A ferromagnet with one antiferromagnetic bond on a graph of eight sites and nine bonds

For spins ½, Dᵢⱼ = 1/4 − Sᵢ·Sⱼ projects a pair on its singlet. Up to which K is the polarized state, of energy 0, a ground state?
  (a) H = D₁₂ + D₁₃ + D₂₄ + 2D₃₆ + D₄₇ + D₅₈ + D₆₈ + 2D₇₈ − K·D₃₅
  (b) H = D₁₂ + 4D₁₃ + 4D₂₄ + 4D₃₅ + D₃₆ + 4D₄₇ + D₅₈ + 4D₇₈ − K·D₆₈
  (c) H = D₁₂ + 4D₁₃ + D₂₄ + D₃₅ + D₄₇ + D₅₈ + D₆₈ + 4D₇₈ − K·D₃₆
  (d) H = D₁₂ + 4D₁₃ + 3D₃₅ + 3D₃₆ + D₄₇ + 3D₅₈ + 3D₆₈ + 4D₇₈ − K·D₂₄

Bounds are rounded outwards (lower ones down, upper ones up).

(a) By the octopus inequality of Caputo, Liggett and Richthammer, a star of positive couplings obeys Σᵢ JᵢDₖᵢ ≥ Σ JᵢJⱼDᵢⱼ/ΣJ, summed over the pairs of its ends, just as a star of conductances equals a mesh. Remove sites 1, 2, 4, 6, 7 and 8 in turn:
  D₁₂ + D₁₃ ≥ (1/2)D₂₃
  (1/2)D₂₃ + D₂₄ ≥ (1/3)D₃₄
  (1/3)D₃₄ + D₄₇ ≥ (1/4)D₃₇
  2D₃₆ + D₆₈ ≥ (2/3)D₃₈
  (1/4)D₃₇ + 2D₇₈ ≥ (2/9)D₃₈, making (8/9)D₃₈
  (8/9)D₃₈ + D₅₈ ≥ (8/17)D₃₅
So H ≥ (8/17 − K)D₃₅, whatever the number of flipped spins.

One flipped spin with amplitudes cᵢ has 2⟨ψ|Dᵢⱼ|ψ⟩ = (cᵢ − cⱼ)². Take the network's voltages, in reverse order: c₃ = 17, c₅ = 0,
  c₈ = (9c₅ + 8c₃)/17 = 8
  c₇ = (8c₈ + c₃)/9 = 9
  c₆ = (2c₃ + c₈)/3 = 14
  c₄ = (3c₇ + c₃)/4 = 11
  c₂ = (2c₄ + c₃)/3 = 13
  c₁ = (c₂ + c₃)/2 = 15
Then 2⟨ψ|H|ψ⟩ = 2² + 2² + 2² + 2·3² + 2² + 8² + 6² + 2·1² − 17²K = 136 − 289K. The threshold is exactly K = 8/17 ≈ 0.4706.

Subtracting the mean of c leaves this unchanged, and makes the squared norm 1145 − 87²/8 = 1591/8. At K = 1, then, the ground-state energy is at least 8/17 − 1 = −9/17 ≥ −0.5295 and at most (136 − 289)/(2·(1591/8)) = −612/1591 ≤ −0.3846. Numerically (uncertified) it is −0.418.

(b) Remove sites 1, 2, 4, 5, 7 and 3 in turn:
  D₁₂ + 4D₁₃ ≥ (4/5)D₂₃
  (4/5)D₂₃ + 4D₂₄ ≥ (2/3)D₃₄
  (2/3)D₃₄ + 4D₄₇ ≥ (4/7)D₃₇
  4D₃₅ + D₅₈ ≥ (4/5)D₃₈
  (4/7)D₃₇ + 4D₇₈ ≥ (1/2)D₃₈, making (13/10)D₃₈
  D₃₆ + (13/10)D₃₈ ≥ (13/23)D₆₈
So H ≥ (13/23 − K)D₆₈.

The voltages are c₆ = 92, c₈ = 0,
  c₃ = (10c₆ + 13c₈)/23 = 40
  c₇ = (7c₈ + c₃)/8 = 5
  c₅ = (4c₃ + c₈)/5 = 32
  c₄ = (6c₇ + c₃)/7 = 10
  c₂ = (5c₄ + c₃)/6 = 15
  c₁ = (c₂ + 4c₃)/5 = 35
Then 2⟨ψ|H|ψ⟩ = 20² + 4·5² + 4·5² + 4·8² + 52² + 4·5² + 32² + 4·5² − 92²K = 4784 − 8464K. The threshold is exactly K = 13/23 ≈ 0.5652.

The squared norm becomes 12663 − 229²/8 = 48863/8. At K = 1, then, the ground-state energy is at least 13/23 − 1 = −10/23 ≥ −0.4348 and at most (4784 − 8464)/(2·(48863/8)) ≤ −0.3012. Numerically it is −0.320.

(c) Remove sites 1, 2, 4, 5, 7 and 8 in turn:
  D₁₂ + 4D₁₃ ≥ (4/5)D₂₃
  (4/5)D₂₃ + D₂₄ ≥ (4/9)D₃₄
  (4/9)D₃₄ + D₄₇ ≥ (4/13)D₃₇
  D₃₅ + D₅₈ ≥ (1/2)D₃₈
  (4/13)D₃₇ + 4D₇₈ ≥ (2/7)D₃₈, making (11/14)D₃₈
  (11/14)D₃₈ + D₆₈ ≥ (11/25)D₃₆
So H ≥ (11/25 − K)D₃₆.

The voltages are c₃ = 25, c₆ = 0,
  c₈ = (14c₆ + 11c₃)/25 = 11
  c₇ = (13c₈ + c₃)/14 = 12
  c₅ = (c₃ + c₈)/2 = 18
  c₄ = (9c₇ + 4c₃)/13 = 16
  c₂ = (5c₄ + 4c₃)/9 = 20
  c₁ = (c₂ + 4c₃)/5 = 24
Then 2⟨ψ|H|ψ⟩ = 4² + 4·1² + 4² + 7² + 4² + 7² + 11² + 4·1² − 25²K = 275 − 625K. The threshold is exactly K = 11/25 = 0.44.

The squared norm becomes 2446 − 126²/8 = 923/2. At K = 1, then, the ground-state energy is at least 11/25 − 1 = −0.56 and at most (275 − 625)/(2·(923/2)) = −350/923 ≤ −0.3791. Numerically it is −0.408.

(d) Remove sites 1, 5, 6, 3, 7 and 8 in turn:
  D₁₂ + 4D₁₃ ≥ (4/5)D₂₃
  3D₃₅ + 3D₅₈ ≥ (3/2)D₃₈
  3D₃₆ + 3D₆₈ ≥ (3/2)D₃₈, making 3D₃₈
  (4/5)D₂₃ + 3D₃₈ ≥ (12/19)D₂₈
  D₄₇ + 4D₇₈ ≥ (4/5)D₄₈
  (12/19)D₂₈ + (4/5)D₄₈ ≥ (6/17)D₂₄
So H ≥ (6/17 − K)D₂₄.

The voltages are c₂ = 34, c₄ = 0,
  c₈ = (15c₂ + 19c₄)/34 = 15
  c₇ = (c₄ + 4c₈)/5 = 12
  c₃ = (4c₂ + 15c₈)/19 = 19
  c₆ = (c₃ + c₈)/2 = 17
  c₅ = (c₃ + c₈)/2 = 17
  c₁ = (c₂ + 4c₃)/5 = 22
Then 2⟨ψ|H|ψ⟩ = 12² + 4·3² + 3·2² + 3·2² + 12² + 3·2² + 3·2² + 4·3² − 34²K = 408 − 1156K. The threshold is exactly K = 6/17 ≈ 0.3529.

The squared norm becomes 2948 − 136²/8 = 636. At K = 1, then, the ground-state energy is at least 6/17 − 1 = −11/17 ≥ −0.6471 and at most (408 − 1156)/(2·636) = −187/318 ≤ −0.5880. Numerically it is −0.605.